Exactly solvable pieces for the SU(4) Heisenberg model on the square-kagome lattice, J = (1, 1/4)

SU(4) spins, each with four colours, sit on the infinite square-kagome lattice (corner-sharing triangles around squares and octagons). Its 2D cell has six sites (A1, A2, B1 to B4), and B2(0,1) is B2 shifted by (0,1) cells. Each cell's twelve bonds form two symmetry classes:
class 1, J₁ = 1: A1–B1, A1–B2(0,1), A1–B3, A1–B4(0,1), A2–B1(−1,0), A2–B2(−1,0), A2–B3, A2–B4 (making a connected net)
class 2, J₂ = 1/4: B1–B2, B1–B3, B2–B4, B3–B4 (making squares)
H = Σ J Pᵢⱼ counts each bond once, and Pᵢⱼ swaps two sites' colours. Bound the ground-state energy per site, e.

Decimal bounds are rounded outwards (lower ones down, upper ones up). Gaps and percentages come from the printed numbers.

Let pₖ be the mean of ⟨P⟩ over class k. The classes have 4/3 and 2/3 bonds per site, so e = (4/3)p₁ + (1/6)p₂. An operator inequality on a small piece, averaged over its symmetry copies, constrains p₁ and p₂ in any state. Minimizing e under such constraints gives a lower bound. A piece's sites are numbered as listed. The sum C of all swaps within a set equals Σ (column − row) over the boxes of its Young diagram, which has at most four rows, and subsets' diagrams combine by the Littlewood–Richardson rule. Diagrams are given by row lengths, in the order of the C terms.

Single bonds allow −1 ≤ p₁, p₂ ≤ 1, so e ≥ −3/2, with the optimum p = (−1, −1).

Stars.
(a) On the four-arm star {A1, B1, B3, B2(0,1), B4(0,1)}, P₁₂+P₁₃+P₁₄+P₁₅ = C(1…5) − C(2…5) has minimum −3, at [2,1³] [2,1,1] (C = −5, −2), and next −2, for example at [2,2,1] [2,2] (C = −2, 0). Its four bonds of class 1 give 4p₁ ≥ −3, which the last optimum's −4 violates.
(b) The four-arm star {B1, A1, B2, B3, A2(1,0)} has the levels of (a). Its bonds 1–2, 1–5 (class 1) and 1–3, 1–4 (class 2) give 2p₁ + 2p₂ ≥ −3, which the last optimum's −4 violates.
By (a) and (b), e = (7/24)(4p₁) + (1/12)(2p₁ + 2p₂) ≥ −7/8 − 1/4 = −9/8, now at p = (−3/4, −3/4).

Simplices gain nothing, as p = (−3/4, −3/4) still satisfies the one inequality kept for these pieces: 2p₁ + p₂ ≥ −3, from equal weights on the triangle {A1, B1, B3}.

Complete multipartite pieces gain nothing, as p = (−3/4, −3/4) still satisfies the one inequality kept for these pieces: 4p₂ ≥ −4, from equal weights on the square {B1, B4, B2, B3} (opposite corners first).

Pieces with weighted inner bonds gain nothing, as p = (−3/4, −3/4) still satisfies all 10 inequalities kept for these pieces, which aren't listed here.

Trial states give upper bounds.
A group of n sites, antisymmetrized in n colours, has P = −1 inside. Between groups of n and m sites with s colours in common, ⟨P⟩ = s/(nm).
Colour {A1, B1, B3} with 1,2,3, {A2, B1(−1,0), B2(−1,0)} with 1,3,4, {B2, B4, A1(0,−1)} with 1,2,4 and {A2(0,1), B3(0,1), B4(0,1)} with 2,3,4, and repeat by (1,1) and (1,−1). Then p₁ = (8 × (−1) + 8 × 2/9)/16 = −7/18 and p₂ = (4 × (−1) + 4 × 2/9)/8 = −7/18, so e ≤ −7/12 < −0.5833.
Colour {A1, B2(0,1), B4(0,1), A2(1,1)} with 1,2,3,4, {A2, B3, B4, B1(−1,0)} with 1,2,3,4 and {B2, A1(0,−1), B1(0,−1), B3(0,−1)} with 1,2,3,4, and repeat by (1,0) and (0,2). Then p₁ = (9 × (−1) + 7 × 1/4)/16 = −29/64 and p₂ = (3 × (−1) + 5 × 1/4)/8 = −7/32, so e ≤ −41/64 < −0.6406.
Random colours have e = 3/8, and the second state gains 65/64 on that.

Each row keeps the pieces above it, except in the last column. Gaps run from the exact fractions above to the −41/64 of the second state, relative to that gain.
pieces added | inequalities kept for these pieces (the strongest for each left side) | e ≥ | gap | e ≥ from these and single bonds
single bonds | 4 | −1.5000 | 85% | −1.5000
stars | 5 | −1.1250 | 48% | −1.1250
simplices | 1 | −1.1250 | 48% | −1.5000
complete multipartite pieces | 1 | −1.1250 | 48% | −1.5000
pieces with weighted inner bonds | 10 | −1.1250 | 48% | −1.5000
Of the inequalities kept in all rows together, 13 aren't printed above, as no bound in the table needs them.

So −1.1250 ≤ e ≤ −0.6406. The second state leaves slack 19/16 in (a) and 53/32 in (b). Multiplied by 7/24 and 1/12, that is 72% and 28% of the gap of 31/64. With e ≤ −41/64, single bonds and the lettered inequalities force −0.750 ≤ p₁ ≤ −0.355. Separable pairs have p₁ ≥ 0, so there are entangled bonds in class 1.

With unweighted pieces alone, the bound depends on the number of colours as follows:
colours | inequalities that decide | e ≥
2 | 4p₁ ≥ −1 (four-arm star); 2p₁ + p₂ ≥ 0 (triangle) | −1/4
3 | 4p₁ ≥ −2 (four-arm star); 2p₁ + 2p₂ ≥ −2 (four-arm star) | −3/4
4 | 4p₁ ≥ −3 (four-arm star); 2p₁ + 2p₂ ≥ −3 (four-arm star) | −9/8
5, 6 or 8 | p₁ ≥ −1 (bond); p₂ ≥ −1 (bond) | −3/2